Testing nine moments of four fermion modes

The c are fermion operators, and n = c†c. Does any state have these means?
  (a) ⟨n₁⟩ = 0.4, ⟨n₂⟩ = 0.2, ⟨n₄⟩ = 0.3, ⟨n₁n₂⟩ = 0.2, ⟨n₁n₄⟩ = 0.2, ⟨n₃n₄⟩ = 0, ⟨n₁c†₃c₄⟩ = 0, ⟨n₂c†₁c₄⟩ = 0.1, ⟨n₂c†₃c₄⟩ = −0.2
  (b) ⟨n₁⟩ = 0.3, ⟨n₂⟩ = 0.8, ⟨n₄⟩ = 0.9, ⟨n₁n₂⟩ = 0.2, ⟨n₁n₄⟩ = 0.2, ⟨n₃n₄⟩ = 0.5, ⟨n₁c†₃c₄⟩ = 0.3, ⟨n₂c†₁c₄⟩ = −0.1, ⟨n₂c†₃c₄⟩ = −0.1
  (c) ⟨n₁⟩ = 0.35, ⟨n₂⟩ = 0.8, ⟨n₄⟩ = 1, ⟨n₁n₂⟩ = 0.3, ⟨n₁n₄⟩ = 0.3, ⟨n₃n₄⟩ = 0.25, ⟨n₁c†₃c₄⟩ = 0, ⟨n₂c†₁c₄⟩ = −0.2, ⟨n₂c†₃c₄⟩ = −0.35
  (d) ⟨n₁⟩ = 0.4, ⟨n₂⟩ = 0.4, ⟨n₄⟩ = 0.6, ⟨n₁n₂⟩ = 0, ⟨n₁n₄⟩ = 0, ⟨n₃n₄⟩ = 0.4, ⟨n₁c†₃c₄⟩ = 0.2, ⟨n₂c†₁c₄⟩ = −0.2, ⟨n₂c†₃c₄⟩ = 0.2

(a) For A = x₁·n₁ + x₂·n₂ + x₃·c†₃c₄ + x₄·c†₄c₁ with real x, every state has ⟨A†A⟩ = xᵀMx ≥ 0 (the G condition). Here Mᵢⱼ is the real part of ⟨Oᵢ†Oⱼ⟩, for the operators O in A. The given means are real, so the adjoint of each operator has the same mean:
  M₁₁ = ⟨n₁⟩; M₁₂ = ⟨n₁n₂⟩; M₁₃ = ⟨n₁c†₃c₄⟩; M₁₄ = 0
  M₂₂ = ⟨n₂⟩; M₂₃ = ⟨n₂c†₃c₄⟩; M₂₄ = ⟨n₂c†₁c₄⟩
  M₃₃ = ⟨n₄⟩ − ⟨n₃n₄⟩; M₃₄ = 0
  M₄₄ = ⟨n₁⟩ − ⟨n₁n₄⟩
With the given numbers, M = [[0.4, 0.2, 0, 0], [0.2, 0.2, −0.2, 0.1], [0, −0.2, 0.3, 0], [0, 0.1, 0, 0.2]]. No principal 2 × 2 minor is negative. Completing squares,
  10xᵀMx = (2x₁ + x₂)² + (1/2)(x₂ + 2x₄)² + (1/2)(x₂ − 4x₃)² − 5x₃².

The squared forms are independent, so a negative coefficient makes xᵀMx negative for some x, and no state has these means. For example, A = n₁ − 2n₂ − c†₃c₄ + c†₄c₁ demands 2⟨n₁⟩ + 4⟨n₂⟩ + ⟨n₄⟩ − 4⟨n₁n₂⟩ − ⟨n₁n₄⟩ − ⟨n₃n₄⟩ − 2⟨n₁c†₃c₄⟩ − 4⟨n₂c†₁c₄⟩ + 4⟨n₂c†₃c₄⟩ ≥ 0, but 2·0.4 + 4·0.2 + 0.3 − 4·0.2 − 0.2 − 4·0.1 + 4·(−0.2) = −0.3.

(b) With the given numbers, M = [[0.3, 0.2, 0.3, 0], [0.2, 0.8, −0.1, −0.1], [0.3, −0.1, 0.4, 0], [0, −0.1, 0, 0.1]]. Completing squares,
  10xᵀMx = (−x₂ + x₄)² + (1/3)(3x₁ + 2x₂ + 3x₃)² + (−3x₂ + x₃)² − (10/3)x₂².

No state has these means: A = 2n₁ − n₂ − 2c†₃c₄ − c†₄c₁ demands 5⟨n₁⟩ + ⟨n₂⟩ + 4⟨n₄⟩ − 4⟨n₁n₂⟩ − ⟨n₁n₄⟩ − 4⟨n₃n₄⟩ − 8⟨n₁c†₃c₄⟩ + 2⟨n₂c†₁c₄⟩ + 4⟨n₂c†₃c₄⟩ ≥ 0, but 5·0.3 + 0.8 + 4·0.9 − 4·0.2 − 0.2 − 4·0.5 − 8·0.3 + 2·(−0.1) + 4·(−0.1) = −0.1.

(c) With the given numbers, M = [[0.35, 0.3, 0, 0], [0.3, 0.8, −0.35, −0.2], [0, −0.35, 0.75, 0], [0, −0.2, 0, 0.05]]. Completing squares,
  20xᵀMx = (−4x₂ + x₄)² + (1/7)(7x₁ + 6x₂)² + (1/15)(−7x₂ + 15x₃)² − (883/105)x₂².

No state has these means: A = n₁ − n₂ − 2c†₄c₁ demands 5⟨n₁⟩ + ⟨n₂⟩ − 2⟨n₁n₂⟩ − 4⟨n₁n₄⟩ + 4⟨n₂c†₁c₄⟩ ≥ 0, but 5·0.35 + 0.8 − 2·0.3 − 4·0.3 + 4·(−0.2) = −0.05.

(d) With the given numbers, M = [[0.4, 0, 0.2, 0], [0, 0.4, 0.2, −0.2], [0.2, 0.2, 0.2, 0], [0, −0.2, 0, 0.4]]. Completing squares,
  5xᵀMx = (1/2)(2x₁ + x₃)² + (1/2)(2x₂ + x₃)² + (1/2)(−x₂ + 2x₄)² − (1/2)x₂².

No state has these means: A = n₁ + 2n₂ − 3c†₃c₄ + c†₄c₁ demands 2⟨n₁⟩ + 4⟨n₂⟩ + 9⟨n₄⟩ + 4⟨n₁n₂⟩ − ⟨n₁n₄⟩ − 9⟨n₃n₄⟩ − 6⟨n₁c†₃c₄⟩ + 4⟨n₂c†₁c₄⟩ − 12⟨n₂c†₃c₄⟩ ≥ 0, but 2·0.4 + 4·0.4 + 9·0.6 − 9·0.4 − 6·0.2 + 4·(−0.2) − 12·0.2 = −0.2.